A waveguide of width 3 with two bulges

x | 0 | 2 | 8 | 12 | 15 | 17 | 19 | 21 | 24
ceiling | 3 | 2 | 2 | 3 | −1 | 0 | 0 | −3 | −1
floor | 0 | −1 | −2 | −3 | −4 | −3 | −5 | −5 | −4

Two hard walls run straight between these heights, and level beyond them. Bound the eigenvalues λₙ of −∇² below the continuum.

Bounds are rounded outwards (lower ones down, upper ones up), and all levels with the potential V are rounded down. Gaps and percentages come from the printed numbers, and those over 300% keep two significant digits.

The continuum's edge is π²/9 = 1.096623. A cross-section of width w costs at least V = π²/w², so the lowest level of −f″ + Vf is a lower bound. Trial states f(x) times the local transverse ground state instead see W = V + (π²(a² + ab + b²)/3 + (a − b)²/4)/w², where a and b are the floor's and ceiling's slopes. So every level of −f″ + Wf is an upper bound (Born–Huang).

x | w | a, b | Ww²
0 to 2 | 3 | −1/2, −1/2 | 5π²/4 = 12.34
2 to 8 | 3 to 4 | −1/6, 0 | 109π²/108 + 1/144 = 9.968
8 to 12 | 4 to 6 | −1/4, 1/4 | 49π²/48 + 1/16 = 10.14
12 to 15 | 6 to 3 | −1/3, −4/3 | 16π²/9 + 1/4 = 17.80
15 to 17 | 3 | 1/2, 1/2 | 5π²/4 = 12.34
17 to 19 | 3 to 5 | −1, 0 | 4π²/3 + 1/4 = 13.41
19 to 21 | 5 to 2 | 0, −3/2 | 7π²/4 + 9/16 = 17.83
21 to 24 | 2 to 3 | 1/3, 2/3 | 34π²/27 + 1/36 = 12.46

At the energy edge − κ², the solution that decays on the left starts with f′/f = κ. By Sturm, a level lies lower exactly if f has a node or ends with f′/f < −κ. In unit steps, integrate with each step's least V at κ = 0.81, and with its largest W at κ = 0.68. The integration carries unrounded values.

to x | w there | least V | f′/f | largest W | f′/f
1 | 3 | 1.097 | 0.810 | 1.371 | 0.823
2 | 3 | 1.097 | 0.810 | 1.371 | 0.852
3 | 19/6 | 0.984 | 0.753 | 1.108 | 0.726
4 | 10/3 | 0.888 | 0.690 | 0.994 | 0.635
5 | 7/2 | 0.806 | 0.629 | 0.897 | 0.554
6 | 11/3 | 0.734 | 0.570 | 0.814 | 0.475
7 | 23/6 | 0.672 | 0.513 | 0.741 | 0.397
8 | 4 | 0.617 | 0.458 | 0.678 | 0.316
9 | 9/2 | 0.487 | 0.347 | 0.634 | 0.240
10 | 5 | 0.395 | 0.222 | 0.501 | 0.080
11 | 11/2 | 0.326 | 0.084 | 0.406 | −0.155
12 | 6 | 0.274 | −0.085 | 0.335 | −0.589
13 | 5 | 0.274 | −0.286 | 0.712 | −1.205
14 | 4 | 0.395 | −0.470 | 1.112 | node
15 | 3 | 0.617 | −0.545 | 1.977 | –
16 | 3 | 1.097 | −0.004 | 1.371 | –
17 | 3 | 1.097 | 0.540 | 1.371 | –
18 | 4 | 0.617 | 0.468 | 1.490 | –
19 | 5 | 0.395 | 0.286 | 0.838 | –
20 | 7/2 | 0.395 | 0.185 | 1.456 | –
21 | 2 | 0.806 | 0.439 | 4.459 | –
22 | 7/3 | 1.813 | 1.073 | 3.114 | –
23 | 8/3 | 1.388 | 0.987 | 2.288 | –
24 | 3 | 1.097 | 0.842 | 1.752 | –

The first ends above −0.81 with no node, so no level is below 0.4405. The second has a node, so λ₁ ≤ 0.6343. These and finer steps give these levels, where with V only the first is a bound:

step | levels with V | with W
1 | 0.4456, 0.7200, 0.7710, 0.9786 | 0.6215, 0.9386
1/4 | 0.4776, 0.7781, 0.8544, 1.0200 | 0.5752, 0.8951
1/32 | 0.4884, 0.7928, 0.8879, 1.0334 | 0.5634, 0.8831

Cutting off a lead 1.5 widths down with a Robin wall of coefficient κ leaves a tail that costs at least its threshold minus κ². So λₙ is at least the smaller of that and the cut region's n-th level, which finite elements bound by Lehmann–Goerisch. The same functions, with tails that decay at the rate κ, give upper bounds. Binding is the edge minus the upper bound.

n | κ | lower | upper | binding/edge | gap/binding
1 | 0.7403 | 0.548357 | 0.548358 | 50.0% | 0.00018%
2 | 0.4852 | 0.861098 | 0.861100 | 21.5% | 0.00085%
3 | 0.137 | 1.07782 | 1.07784 | 1.71% | 0.11%

Neumann cuts at x = 0 and 24 leave level 4 at or above 1.149, so exactly three levels lie below the edge. Of the binding energies of the first three, in steps of 1/32, V gives 111%, 129% and 1100%, and W gives 97%, 91% and nothing. The stepped V also has one spurious level.